Effective mass along ∇z from the ground state's density, in a tetragonal lattice with space group P4₂/ncm

In the infinite continuum, H = −∇² + (∇²√ρ)/√ρ has ground state √ρ, where

ρ = 1 − 0.8 C₁ + 0.4 C₂
C₁ = cos x cos y cos z
C₂ = sin x sin 2z + sin y sin 2z

The coordinates are the phases of the reciprocal basis vectors, in which ∇² = ∂x² + ∂y² + 0.75∂z². For small k along ∇z the lowest band is φ|k|². Bound φ = m/m*, which is also a mean-field condensate's superfluid fraction at this density.

Bounds are rounded outwards (lower ones down, upper ones up). Percentages come from the printed numbers.

For periodic u, the state √ρ exp(iκ(z + u)) has energy κ²J, where J = ⟨ρ|∇(z + u)|²⟩ is a mean over the cell. The best u is exact to order κ², so φ = min J/0.75. Subdividing the cell proves 0.12 ≤ ρ ≤ 1.88, so φ ≥ 0.12. By Cauchy–Schwarz, any conserved current also gives a lower bound. A uniform one gives φ ≥ 1/⟨1/ρ⟩ ≥ 0.77, and straight streamlines (Leggett) the mean of each line's harmonic mean, φ ≥ 0.79. At fixed z, ρ averages to 1, so no u(z) improves on φ ≤ 1.

Any u has a residual r = ∇·ρ∇(z + u), and correcting it would lower J by exactly ⟨r (−∇·ρ∇)⁻¹ r⟩. Replacing ρ there by its extremes puts the minimum between J − R/0.12 and J − R/1.88, where R = ⟨r (−∇²)⁻¹ r⟩. These ten waves are needed, with −∇²f = tf:

wave | t | mean square
f₁ = cos x cos y sin z | 2.75 | 1/8
f₂ = sin x cos 2z + sin y cos 2z | 4 | 1/2
f₃ = sin 2z | 3 | 1/2
f₄ = sin 2x cos y cos z + cos x sin 2y cos z | 5.75 | 1/4
f₅ = cos 2x sin 2z + cos 2y sin 2z | 7 | 1/2
f₆ = cos 2x cos 2y sin 2z | 11 | 1/8
f₇ = sin 2x cos y cos 3z + cos x sin 2y cos 3z | 11.75 | 1/4
f₈ = sin 4z | 12 | 1/2
f₉ = sin x sin y sin 4z | 14 | 1/8
f₁₀ = cos 2x sin 4z + cos 2y sin 4z | 16 | 1/2

∇z·∇C₁ = −0.75 f₁ and ∇z·∇C₂ = 1.5 f₂. So u = 0 has r = 0.6 f₁ + 0.6 f₂ and R = 0.6²×(1/8)/2.75 + 0.6²×(1/2)/4 ≈ 0.06136, giving 0.318 ≤ φ ≤ 0.957, which gains nothing from below. Next vary u in f₁ and f₂.

−∇·(C₁∇f₁) = (3/16) f₃ + (7/16) f₅ + (11/16) f₆
−∇·(C₂∇f₁) = (9/16) f₄ − (21/16) f₇
−∇·(C₁∇f₂) = (7/8) f₄ + (13/8) f₇
−∇·(C₂∇f₂) = 3 f₈ + 7 f₉ − 2 f₁₀

With coefficients c₁ and c₂, J = 0.75 − 0.15 c₁ − 0.6 c₂ + 0.34375 c₁² + 2 c₂². Near its minimum, u = 0.22 f₁ + 0.15 f₂ has J ≈ 0.6886 and
r = −0.005 f₁ + 0.033 f₃ + 0.0555 f₄ + 0.077 f₅ + 0.121 f₆ + 0.3105 f₇ − 0.18 f₈ − 0.42 f₉ + 0.12 f₁₀.
Then R ≈ 0.00633 (its largest parts being 32% from f₇, 25% from f₉ and 21% from f₈), so 0.847 ≤ φ ≤ 0.914. The best u has the symmetry of ∇z·∇ρ, and all such waves up to a cutoff give:

symmetrized waves in u | J/0.75 ≤ | φ ≥ | φ ≤ | width/(1 − φ) | time
4 with t ≤ 4 | 0.918 | 0.849 | 0.914 | 69% | 1 ms
9 with t ≤ 8 | 0.918 | 0.853 | 0.914 | 65% | 1 ms
20 with t ≤ 13 | 0.912 | 0.880 | 0.910 | 32% | 1 ms
46 with t ≤ 25 | 0.9079 | 0.8993 | 0.9074 | 8.6% | 2 ms
103 with t ≤ 44 | 0.9066 | 0.9049 | 0.9065 | 1.7% | 3 ms
233 with t ≤ 77 | 0.90626 | 0.90603 | 0.90625 | 0.23% | 6 ms
513 with t ≤ 133.75 | 0.906216 | 0.906193 | 0.906215 | 0.023% | 16 ms

So 1.103490 ≤ m*/m ≤ 1.103518. Second order in ρ − 1 gives 1 − 0.06136/0.75, which is provably too high, by about 13% of 1 − φ. Along ∇x, φ lies in [0.9564, 0.9565], so that direction is lighter.

Changing the modulation gives:

ρ | second order | certified φ
1 − 0.4 C₁ + 0.2 C₂ | 0.9795 | [0.9789, 0.9790]
1 + 0.4 C₂ | 0.9400 | [0.9342, 0.9343]
1 − 0.8 C₁ | 0.9782 | [0.9769, 0.9770]